Ranking seven arrangements of BLiH⁷⁺ at R = 0.8 bohr

Two electrons (three for doublets and quartets) move in the continuum around fixed charges Z = 5, 3 and 1. In atomic units Ĥ is the sum of h = −∇²/2 − ΣZ/r for each electron and the Coulomb energies among the electrons and among the centres. With R = 0.8, the shapes are:
(a) Li, B and H lie on a line in that order, with spacing R (C∞v)
(b) B, H and Li lie on a line in that order, with spacing R (C∞v)
(c) B, Li and H lie on a line in that order, with spacing R (C∞v)
(d) H, Li and B lie on a line in that order, with spacings R and 3R/2 (C∞v)
(e) H, B and Li lie on a line in that order, with spacings R and 3R/2 (C∞v)
(f) Li, H and B lie on a line in that order, with spacings R and 3R/2 (C∞v)
(g) Li, B and H lie on a line in that order, with spacings R and 3R/2 (C∞v)
How are their lowest singlets, triplets, doublets and quartets ordered?

Bounds are rounded outwards (lower ones down, upper ones up). Widths come from the printed bounds.

Each shape's own Coulomb energy, and certified bounds on its lowest one-electron levels, are:

shape | centres' energy | lower bounds on the levels of h
(a) | 5/0.8 + 15/0.8 + 3/1.6 = 26.875 | 1σ −17.583, 2σ −10.681, 1π −7.069
(b) | 3/0.8 + 5/0.8 + 15/1.6 = 19.375 | 1σ −15.660, 2σ −9.234, 3σ −6.695
(c) | 3/0.8 + 15/0.8 + 5/1.6 = 25.625 | 1σ −17.030, 2σ −11.099, 1π −6.888
(d) | 3/0.8 + 15/1.2 + 5/2 = 18.75 | 1σ −15.531, 2σ −9.864, 1π −6.016
(e) | 5/0.8 + 15/1.2 + 3/2 = 20.25 | 1σ −16.264, 2σ −9.298, 3σ −6.458
(f) | 3/0.8 + 5/1.2 + 15/2 ≈ 15.417 | 1σ −14.844, 2σ −8.476, 3σ −6.326
(g) | 15/0.8 + 5/1.2 + 3/2 ≈ 24.417 | 1σ −17.188, 2σ −10.500, 1π −6.858

The electrons' repulsion is positive, so filling those levels gives a lower bound, called bare. Bazley's bound restores part of the repulsion, by the Cauchy–Schwarz inequality 1/r₁₂ ≥ (Q r₁₂ Q)⁻¹ on a set Q of orbital pairs. Correlated Gaussians give the upper bound. If that lies below Bazley's bound ρ on the next level of the same symmetry (or a later one, if several are treated together), their residual, weighted by the inverse kinetic energy, gives a third lower bound (Temple and Lehmann). The lowest singlet has no node and so is totally symmetric, while for other spins the lower bounds are taken over every symmetry and Gaussians are tried in the likeliest. The leading configurations' weights are uncertified. Energies below include the centres' own, unrounded. Each enclosure's width is divided by the difference between the table's highest and lowest upper bounds, and braces group overlapping enclosures.

singlet | lowest found | bare | Bazley | best enclosure | width
(a) | ¹Σ⁺ (1σ)² 98% | −8.291 | −5.653 | [−5.3748036, −5.3747738] | 0.00050%
(b) | ¹Σ⁺ (1σ)² 98% | −11.945 | −9.280 | [−8.9899682, −8.9898732] | 0.0016%
(c) | ¹Σ⁺ (1σ)² 98% | −8.435 | −5.853 | [−5.5906671, −5.5906431] | 0.00040%
(d) | ¹Σ⁺ (1σ)² 98% | −12.312 | −9.654 | [−9.363857, −9.363743] | 0.0019%
(e) | ¹Σ⁺ (1σ)² 98% | −12.278 | −9.590 | [−9.3025016, −9.3024849] | 0.00028%
(f) | ¹Σ⁺ (1σ)² 98% | −14.272 | −11.576 | [−11.3052673, −11.3052313] | 0.00061%
(g) | ¹Σ⁺ (1σ)² 98% | −9.960 | −7.331 | [−7.0618832, −7.0618595] | 0.00040%

So (f) < (d) < (e) < (b) < (g) < (c) < (a), with (f) the lowest of these by at least 1.9413743. Of 21 comparisons with the upper bounds, the bare bounds settle 9, Bazley's 19 and the best 21. Without the centres' energy the order is (a) < (g) < (c) < (e) < (b) < (d) < (f).

triplet | lowest found | bare | Bazley | best enclosure | width
(a) | ³Σ⁺ 1σ 2σ over 99% | −1.389 | −0.159 | [−0.126363, −0.126236] | 0.0018%
(b) | ³Σ⁺ 1σ 2σ 99% | −5.519 | −4.771 | [−4.756719, −4.756590] | 0.0018%
(c) | ³Σ⁺ 1σ 2σ over 99% | −2.504 | −1.306 | [−1.2770133, −1.2769230] | 0.0013%
(d) | ³Σ⁺ 1σ 2σ over 99% | −6.645 | −5.779 | [−5.7635645, −5.7635133] | 0.00071%
(e) | ³Σ⁺ 1σ 2σ over 99% | −5.312 | −4.406 | [−4.386364, −4.386255] | 0.0015%
(f) | ³Σ⁺ 1σ 2σ over 99% | −7.904 | −7.340 | [−7.3255525, −7.3254608] | 0.0013%
(g) | ³Σ⁺ 1σ 2σ over 99% | −3.272 | −2.039 | [−2.0112980, −2.0112002] | 0.0014%

So (f) < (d) < (b) < (e) < (g) < (c) < (a), with (f) the lowest of these by at least 1.5618963. Of 21 comparisons with the upper bounds, the bare bounds settle 18, Bazley's 21 and the best 21. Without the centres' energy the order is (a) < (c) < (g) < (e) < (d) < (b) < (f).

doublet | lowest found | bare | Bazley | best enclosure | width
(a) | ²Σ⁺ | −18.972 | −13.775 | [−13.4243, −13.4116] | 0.38%
(b) | ²Σ⁺ | −21.179 | −17.034 | [−16.72810, −16.72254] | 0.17%
(c) | ²Σ⁺ | −19.534 | −14.421 | [−14.07616, −14.06712] | 0.27%
(g) | ²Σ⁺ | −20.460 | −15.252 | [−14.9171, −14.9064] | 0.32%

No doublet was sought for (d), (e) or (f). For the others (b) < (g) < (c) < (a), with (b) the lowest of these by at least 1.80544. Of 6 comparisons with the upper bounds, the bare bounds settle 0, Bazley's 6 and the best 6. Without the centres' energy the order is (a) < (c) < (g) < (b).

quartet | lowest found | bare | Bazley | best enclosure | width
(a) | ⁴Σ⁺ | −8.458 | −5.121 | [−5.0897, −5.0578] | 0.73%
(b) | ⁴Σ⁺ | −12.214 | −9.531 | [−9.531, −9.4572] | 1.7%
(c) | ⁴Π | −9.392 | −6.020 | [−6.020, −5.946] | 1.7%
(g) | ⁴Π | −10.130 | −6.711 | [−6.706, −6.6395] | 1.5%

No quartet was sought for (d), (e) or (f). For the others (b) < (g) < (c) < (a), with (b) the lowest of these by at least 2.7512. Of 6 comparisons with the upper bounds, the bare bounds settle 2, Bazley's 6 and the best 6. Without the centres' energy the order is (a) < (c) < (g) < (b).